Effective mass along ∇x from the ground state's density, in a square lattice with plane group p4gm

In the infinite continuum, H = −∇² + (∇²√ρ)/√ρ has ground state √ρ, where

ρ = 1 + 0.3 C₁ − 0.2 C₂
C₁ = cos x cos y
C₂ = sin 3x sin 2y − sin 2x sin 3y

For small k along ∇x the lowest band is φ|k|². Bound φ = m/m*, which is also a mean-field condensate's superfluid fraction at this density.

Bounds are rounded outwards (lower ones down, upper ones up). Percentages come from the printed numbers.

For periodic u, the state √ρ exp(iκ(x + u)) has energy κ²J, where J = ⟨ρ|∇(x + u)|²⟩ is a mean over the cell. The best u is exact to order κ², so φ = min J. Subdividing the cell proves 0.42 ≤ ρ ≤ 1.31, so φ ≥ 0.42. By Cauchy–Schwarz, any conserved current also gives a lower bound. A uniform one gives φ ≥ 1/⟨1/ρ⟩ ≥ 0.94, and straight streamlines (Leggett) the mean of each line's harmonic mean, φ ≥ 0.94. At fixed x, ρ averages to 1, so no u(x) improves on φ ≤ 1.

Any u has a residual r = ∇·ρ∇(x + u), and correcting it would lower J by exactly ⟨r (−∇·ρ∇)⁻¹ r⟩. Replacing ρ there by its extremes puts the minimum between J − R/0.42 and J − R/1.31, where R = ⟨r (−∇²)⁻¹ r⟩. These 18 waves are needed, with −∇²f = tf:

wave | t | mean square
f₁ = sin x cos y | 2 | 1/4
f₂ = cos 3x sin 2y | 13 | 1/4
f₃ = cos 2x sin 3y | 13 | 1/4
f₄ = sin 2x | 4 | 1/2
f₅ = cos 2x sin y | 5 | 1/4
f₆ = cos x sin 2y | 5 | 1/4
f₇ = sin 2x cos 2y | 8 | 1/4
f₈ = sin 4x | 16 | 1/2
f₉ = cos 4x sin y | 17 | 1/4
f₁₀ = cos x sin 4y | 17 | 1/4
f₁₁ = cos 4x sin 3y | 25 | 1/4
f₁₂ = cos 3x sin 4y | 25 | 1/4
f₁₃ = sin 5x cos y | 26 | 1/4
f₁₄ = sin x cos 5y | 26 | 1/4
f₁₅ = sin 6x | 36 | 1/2
f₁₆ = sin 5x cos 5y | 50 | 1/4
f₁₇ = sin 6x cos 4y | 52 | 1/4
f₁₈ = sin 4x cos 6y | 52 | 1/4

∇x·∇C₁ = −f₁ and ∇x·∇C₂ = 3 f₂ − 2 f₃. So u = 0 has r = −0.3 f₁ − 0.6 f₂ + 0.4 f₃ and R = 0.3²×(1/4)/2 + 0.6²×(1/4)/13 + 0.4²×(1/4)/13 ≈ 0.02125, giving 0.949 ≤ φ ≤ 0.984. Next vary u in f₁, f₂ and f₃.

−∇·(C₁∇f₁) = (1/2) f₄ + f₇
−∇·(C₂∇f₁) = (1/4) f₂ + (1/4) f₃ − (3/4) f₅ + (3/4) f₆ − (3/4) f₉ − (3/4) f₁₀ − (7/4) f₁₁ + (7/4) f₁₂
−∇·(C₁∇f₂) = 3 f₃ + 2 f₅ + (7/2) f₉ + (9/2) f₁₁
−∇·(C₂∇f₂) = (1/4) f₁ − (13/4) f₁₃ − (13/4) f₁₄ + (9/2) f₁₅ + (25/4) f₁₆ − (13/2) f₁₇
−∇·(C₁∇f₃) = 3 f₂ + 2 f₆ + (7/2) f₁₀ + (9/2) f₁₂
−∇·(C₂∇f₃) = (1/4) f₁ − 2 f₈ + (13/4) f₁₃ − (13/4) f₁₄ − (25/4) f₁₆ + (13/2) f₁₈

With coefficients c₁, c₂ and c₃, J = 1 + 0.15 c₁ + 0.3 c₂ − 0.2 c₃ + 0.5 c₁² − 0.025 c₁c₂ − 0.025 c₁c₃ + 3.25 c₂² + 0.45 c₂c₃ + 3.25 c₃². Near its minimum, u = −0.15 f₁ − 0.05 f₂ + 0.03 f₃ has J ≈ 0.97805 and
r = −0.001 f₁ + 0.0155 f₂ + 0.0475 f₃ + 0.0225 f₄ + 0.0525 f₅ − 0.0405 f₆ + 0.045 f₇ − 0.012 f₈ + 0.075 f₉ − 0.009 f₁₀ + 0.12 f₁₁ − 0.093 f₁₂ + 0.052 f₁₃ + 0.013 f₁₄ − 0.045 f₁₅ − 0.1 f₁₆ + 0.065 f₁₇ + 0.039 f₁₈.
Then R ≈ 0.000847 (its largest parts being 17% from f₁₁, 16% from f₅ and 10% from f₁₂), so 0.9760 ≤ φ ≤ 0.9775. The best u has the symmetry of ∇x·∇ρ, and all such waves up to a cutoff give:

symmetrized waves in u | J ≤ | φ ≥ | φ ≤ | width/(1 − φ) | time
11 with t ≤ 13 | 0.97762 | 0.97642 | 0.97724 | 3.6% | 1 ms
25 with t ≤ 32 | 0.97719 | 0.97681 | 0.97707 | 1.1% | 6 ms
56 with t ≤ 72 | 0.977006 | 0.976985 | 0.977000 | 0.065% | 6 ms
124 with t ≤ 157 | 0.97699507 | 0.97699489 | 0.97699501 | 0.00052% | 2 ms

So 1.02354668 ≤ m*/m ≤ 1.02354681. Second order in ρ − 1 gives 1 − 0.02125, which is provably too high, by about 7.6% of 1 − φ.

Changing the modulation gives:

ρ | second order | certified φ
1 + 0.15 C₁ − 0.1 C₂ | 0.9947 | [0.9945, 0.9946]
1 − 0.15 C₁ + 0.1 C₂ | 0.9947 | [0.9947, 0.9948]
1 − 0.2 C₂ | 0.9900 | [0.9898, 0.9899]
1 + 0.3 C₁ | 0.9888 | [0.9886, 0.9887]